Moment hierarchy for the transverse-field Ising antiferromagnet on the trellis lattice, J = (1, 1, 1), h = 2

Spins 1/2 with Pauli matrices X, Y, Z sit on the infinite trellis lattice (3³.4²). Its 2D cell has two sites (A1, A2), and A1(1,0) is A1 shifted by (1,0) cells. Each cell's five bonds form three symmetry classes:
class 1, J₁ = 1: A1–A1(1,0), A2–A2(1,0) (making chains)
class 2, J₂ = 1: A1–A2, A1–A2(1,0) (making chains)
class 3, J₃ = 1: A1–A2(0,1) (making dimers)
H = Σ J ZᵢZⱼ − h Σ Xᵢ counts each bond once, with h = 2. Bound the ground-state energy per site, e.

Bounds and proved ranges are rounded outwards (lower ends down, upper ends up), and a tiny safety margin can shift even round values. Gaps and percentages come from the printed numbers.

Let z₁, z₂, z₃ be the means of ⟨ZZ⟩ over each class and x that of ⟨X⟩ over the sites. Then e = z₁ + z₂ + 0.5 z₃ − 2x. Squares give a first bound. Products are symmetrized, so that anticommuting strings cancel, and a string outside H is bounded by ±1.
Call A1 site 0 and A1(1,0), A1(−1,0), A2, A2(1,0), A2(0,1) sites 1 to 5, with T₁ = Z₀Z₁+Z₀Z₂, T₂ = Z₀Z₃+Z₀Z₄, T₃ = Z₀Z₅ and T₄ = X₀. For V = −1.32 − 0.23 T₁ − 0.2 T₂ − 0.26 T₃ + T₄,
  0 ≤ V² = 1.7424 + 0.6072 T₁ + 0.528 T₂ + 0.6864 T₃ − 2.64 T₄ + 0.0529 T₁² + 0.092 T₁T₂ + 0.1196 T₁T₃ − 0.46 T₁T₄ + 0.04 T₂² + 0.104 T₂T₃ − 0.4 T₂T₄ + 0.0676 T₃² − 0.52 T₃T₄ + T₄².
On average T₁ = 2z₁, T₂ = 2z₂, T₃ = z₃, T₄ = x, T₁² ≤ 4, T₁T₂ ≤ 2 + 2z₂, T₁T₃ ≤ 2, T₁T₄ = 0, T₂² = 2 + 2z₁, T₂T₃ ≤ 2, T₂T₄ = 0, T₃² = 1, T₃T₄ = 0 and T₄² = 1, so 1.2944 z₁ + 1.24 z₂ + 0.6864 z₃ − 2.64 x ≥ −3.7328.
Multiplying by 25/33 gives e ≥ −2.82788 + R, with the remainder R = 0.0194 z₁ + 0.06061 z₂ − 0.02 z₃ (rounded away from zero). Since z₁ ≥ −1, z₂ ≥ −1 and z₃ ≤ 1, R ≥ −0.10001. So e ≥ −2.9279.

Any state bounds e from above. These repeat a unit along the given cell vectors, perhaps with commuting or disjoint gates on top, so that interval arithmetic can evaluate them on the infinite lattice.
optimized unit | repeated by | e ≤
18 unentangled spins | (4,1) (1,−2) | −2.1698
four spins with 10 commuting gates exp(−iθSᶻSᶻ), one a bond, in local axes | (2,0) (1,−1) | −2.2308
one 16-site cluster | (4,0) (2,−2) | −2.2181
one 16-site cluster joined by three 4-site gates | (4,0) (2,−2) | −2.2495

The matrix ⟨P†Q⟩ over any list of operators is positive semidefinite in every state. A ground state averaged over symmetries keeps its energy, so entries can be equated under translations and 4 point operations, and many vanish or coincide by spin symmetries and time reversal. Optimizing over the remaining entries, or moments, is a semidefinite program, whose dual certificate is verified in interval arithmetic. The list is centred on A1, with 1 included, and reach is the sum of an operator's sites' distances from the centre, in bonds. For example, with A1, A1(1,0), A2, A2(0,1) as sites 0 to 3, the matrix's real part includes
P \ Q | Z₀ | Z₁ | Z₂ | Z₃ | iY₀
Z₀ | 1 | z₁ | z₂ | z₃ | x
Z₁ | z₁ | 1 | ⟨Z₁Z₂⟩ | ⟨Z₁Z₃⟩ | 0
Z₂ | z₂ | ⟨Z₁Z₂⟩ | 1 | ⟨Z₂Z₃⟩ | 0
Z₃ | z₃ | ⟨Z₁Z₃⟩ | ⟨Z₂Z₃⟩ | 1 | 0
iY₀ | x | 0 | 0 | 0 | 1

rung | operators added (how many) | moments | e ≥ | relative gap to −2.2495 | uncertified z₁, z₂, z₃, x | seconds
1 | X, Y, Z to reach 1 (18); H's own bond strings to reach 1 (5) | 31 | −2.4333 | 8.2% | −0.47, −0.20, −0.56, 0.74 | <0.1
2 | X, Y, Z to reach 2 (48); H's own bond strings to reach 2 (8) | 101 | −2.3651 | 5.1% | −0.47, −0.17, −0.54, 0.72 | <0.1
3 | other Pauli strings on bonds to reach 2 (64) | 321 | −2.3316 | 3.6% | −0.40, −0.14, −0.47, 0.78 | 0.1
4 | products of spins two steps apart to reach 2 (153) | 1217 | −2.3191 | 3.1% | −0.37, −0.13, −0.44, 0.80 | 0.9
5 | three-spin products to reach 2 (270) | 1374 | −2.3162 | 3.0% | −0.37, −0.13, −0.43, 0.80 | 2
6 | H's own bond strings to reach 8 (106) | 5572 | −2.3143 | 2.9% | −0.36, −0.13, −0.42, 0.80 | 46
Three-spin products live on connected triples.

Starting from rung 5's −2.3162, each group of operators is either dropped or extended by one shell:
operators | e ≥ if dropped | next reach (how many) | moments | e ≥ if extended
X, Y, Z | −2.3164 | not run | – | –
H's own bond strings | −2.3162 | 3 (22) | 1808 | −2.3159
other Pauli strings on bonds | −2.3167 | not run | – | –
products of spins two steps apart | −2.3185 | not run | – | –
three-spin products | −2.3191 | not run | – | –
Dropping three-spin products costs most, 0.0029 or 4.3% of that rung's gap. Adding other Pauli strings on bonds gained 0.0335 at first, but only 0.0005 of that is lost by dropping them now.

Rung 6 raises the −2.9279 worked out above to −2.3143, with a separate certificate that isn't printed. So −2.3143 ≤ e ≤ −2.2495, which is 0.0797 to 0.1445 below the unentangled state's −2.1698. Diagonalizing 16 sites with periods (4,0) (1,−2) gives an uncertified −2.2875. Minimizing and maximizing a mean under rung 5 and e ≤ −2.2495 bounds it too.
symmetry-averaged mean | rung 6, uncertified | best trial state | proved range
z₁ | −0.363 | −0.245 | −0.627 to −0.102
z₂ | −0.132 | −0.115 | −0.273 to 0.001
z₃ | −0.425 | −0.310 | not run
x | 0.803 | 0.867 | 0.610 to 0.944
ZZ on A1–A2(1,1) (2 steps) | 0.309 | not run | 0.003 to 0.602
ZZ on A1–A2(−1,0) (2 steps) | 0.220 | not run | −0.093 to 0.498
ZZ on A1–A2(2,1) (3 steps) | −0.207 | not run | −0.593 to 0.284
ZZ on A1–A1(1,1) (3 steps) | −0.216 | not run | not run
ZZ on A1–A1(2,1) (4 steps) | 0.369 | not run | not run

At other values of h, rung 5 and a state with commuting gates, its repeating unit and angles chosen afresh for each row, give these bounds, beside the rung's uncertified means:
h | e ≥ | e ≤ | relative gap | z₁ | z₂ | z₃ | x | ZZ on A1–A2(1,1)
0.5 | −1.5423 | −1.5418 | 0.032% | −0.97 | −0.001 | −0.97 | 0.17 | 0.97
1 | −1.6774 | −1.6701 | 0.44% | −0.85 | −0.01 | −0.86 | 0.38 | 0.85
1.5 | −1.9482 | −1.8934 | 2.9% | −0.53 | −0.13 | −0.60 | 0.66 | 0.49
2.5 | −2.7396 | −2.6922 | 1.8% | −0.25 | −0.12 | −0.30 | 0.89 | 0.19
3 | −3.1946 | −3.1673 | 0.86% | −0.19 | −0.11 | −0.22 | 0.93 | 0.12
4 | −4.1444 | −4.1326 | 0.29% | −0.13 | −0.09 | −0.14 | 0.96 | 0.06